A ground-state bootstrap for a spin-½ chain with XXZ and ZZ terms

Each site n ∈ ℤ has a spin ½, with Pauli matrices Xₙ, Yₙ, Zₙ, and

H = Σₙ [XₙXₙ₊₁Zₙ₊₂ − 0.25 ZₙZₙ₊₁].

Without a trial state, bound ⟨ZₙZₙ₊₁⟩ and the energy per site, e, in every translation-invariant ground state.

Bounds are rounded outwards (lower ones down, upper ones up). Widths and percentages come from the printed bounds.

A ground state is stationary and no local operator A can lower its energy, so ⟨[H, A]⟩ = 0 and ⟨A†[H, A]⟩ ≥ 0. Here

[H, Xₙ] = 2i(−0.25Zₙ₋₁Yₙ − 0.25YₙZₙ₊₁ + Xₙ₋₂Xₙ₋₁Yₙ),
[H, Yₙ] = 2i(0.25Zₙ₋₁Xₙ + 0.25XₙZₙ₊₁ − Xₙ₋₂Xₙ₋₁Xₙ + Xₙ₋₁ZₙZₙ₊₁ + ZₙXₙ₊₁Zₙ₊₂),
[H, Zₙ] = 2i(−Xₙ₋₁YₙZₙ₊₁ − YₙXₙ₊₁Zₙ₊₂).

A semidefinite program over locally translation-invariant density matrices on four spins gives only ⟨ZₙZₙ₊₁⟩ ≥ −1. Each line adds one equation, or the real part of one inequality, rescaled and with its strings translated to the origin. It was picked for its gain and brevity, from up to 12 violated ones tried at that step. Its value at the previous optimum and the program's new bound follow. Any last steps that gained almost nothing are left out.
- A = X₂ + iZ₁Y₂: ⟨2Z₁Z₂ − Z₁Z₃ − 4X₁X₂Z₃⟩ ≥ 1 (was −3.00), and now ⟨ZₙZₙ₊₁⟩ ≥ −0.667.
- A = Y₁X₂: ⟨4Z₁Z₃ − Y₁Y₂Z₃ + Z₁X₂X₃ − 4X₁X₂X₃X₄⟩ = 0 (was 4.00), and now ⟨ZₙZₙ₊₁⟩ ≥ −0.582.
- A = X₁ − Z₁X₂: ⟨4Z₁Z₂ − 4Z₁Z₃ − 8X₁X₂Z₃ + Y₁Y₂Z₃ + Z₁X₂X₃ − 4X₁X₂X₃X₄⟩ ≥ 0 (was −0.28), and now ⟨ZₙZₙ₊₁⟩ ≥ −0.574.

Starting afresh from ⟨ZₙZₙ₊₁⟩ ≤ 1:
- A = Y₁X₂: ⟨4Z₁Z₃ − Y₁Y₂Z₃ + Z₁X₂X₃ − 4X₁X₂X₃X₄⟩ = 0 (was 4.00), and still ⟨ZₙZₙ₊₁⟩ ≤ 1.
- A = Z₁ + 2Z₂ + 2Y₁Y₂: ⟨4X₁X₃ − 8Z₁Z₃ − 35X₁X₂Z₃ + 6Y₁Y₂Z₃ + 2Z₁X₂X₃ − Z₁Y₂Y₃ − 8X₁X₂X₃X₄ + 4X₁X₂Y₃Y₄ + 4X₁Z₂X₃Z₄⟩ ≥ 0 (was −20.00), and now ⟨ZₙZₙ₊₁⟩ ≤ 0.852.
- A = X₁Y₂: ⟨4Z₁Z₂ − 4X₁X₃ + X₁X₂Z₃ − Z₁Y₂Y₃ + 4X₁X₂Y₃Y₄ + 4X₁Z₂X₃Z₄⟩ = 0 (was 0.26), and now ⟨ZₙZₙ₊₁⟩ ≤ 0.851.
- A = Z₁ + 2Z₂ − 2X₁X₂: ⟨4Z₁Z₂ + 8X₁X₃ + 4Z₁Z₃ + 34X₁X₂Z₃ − 7Y₁Y₂Z₃ − Z₁X₂X₃ + 2Z₁Y₂Y₃ + 4X₁X₂X₃X₄ − 8X₁X₂Y₃Y₄ + 8X₁Z₂X₃Z₄⟩ ≤ 0 (was 1.02), and now ⟨ZₙZₙ₊₁⟩ ≤ 0.849.

Starting afresh from e ≤ 0.844:
- A = Y₂ − iZ₁X₂: ⟨2Z₁Z₂ − Z₁Z₃ − 8X₁X₂Z₃ − 4Y₁Y₂Z₃⟩ ≥ 1 (was −9.70), and now e ≤ 0.251.
- A = X₁Y₂ + 3Y₁X₂: ⟨5Z₁Z₂ + 3Z₁Z₃ − 22X₁X₂Z₃ + 6Y₁Y₂Z₃ − 6X₁X₂Z₄⟩ ≥ 0 (was −14.57), and now e ≤ 0.112.
- A = 2X₁ + iY₁Z₂: ⟨5Z₁Z₂ − 2Z₁Z₃ − 14X₁X₂Z₃ + 8X₁X₂Z₄⟩ ≥ 2 (was −8.65), and now e ≤ −0.056.

The state may be averaged over complex conjugation and over the Pauli strings that commute with H, which settles many equations. With the remaining ones that fit the window (for single strings A within it), and the inequalities of all A on k adjacent spins, the bounds are as follows. Widths are those of e, relative to the estimate |e| ≈ 0.62527 from the trial state below.

spins | k | equations | ⟨ZₙZₙ₊₁⟩ | e | width / |e| | time
3 | 1 | 0 | −0.895 to 1 | −1.031 to 0.001 | 165% | 0.03 s
4 | 2 | 2 | −0.528 to 0.828 | −0.844 to −0.170 | 108% | 0.06 s
5 | 3 | 6 | 0.035 to 0.710 | −0.652 to −0.474 | 28% | 0.1 s
6 | 4 | 29 | 0.147 to 0.658 | −0.648 to −0.520 | 20% | 4 s

A matrix-product state of bond dimension 32 has ⟨ZₙZₙ₊₁⟩ = 0.6204 and proves e ≤ −0.62527. On six spins:

conditions | ⟨ZₙZₙ₊₁⟩
equations only | −0.680 to 0.680
equations, k = 1 | −0.577 to 0.680
equations, k = 2 | −0.434 to 0.680
equations, k = 3 | 0.055 to 0.670
equations, k = 4 | 0.147 to 0.658
e ≤ −0.62527 only | 0.242 to 0.736
equations, k = 4, e ≤ −0.62527 | 0.290 to 0.654

On six spins positivity alone gives e ≥ −0.648, and commutators add nothing to these digits. Without a trial state, the best bounds are 0.147 ≤ ⟨ZₙZₙ₊₁⟩ ≤ 0.658 and −0.648 ≤ e ≤ −0.520. They come from the first table's row for six spins. The programs' certificates are not printed.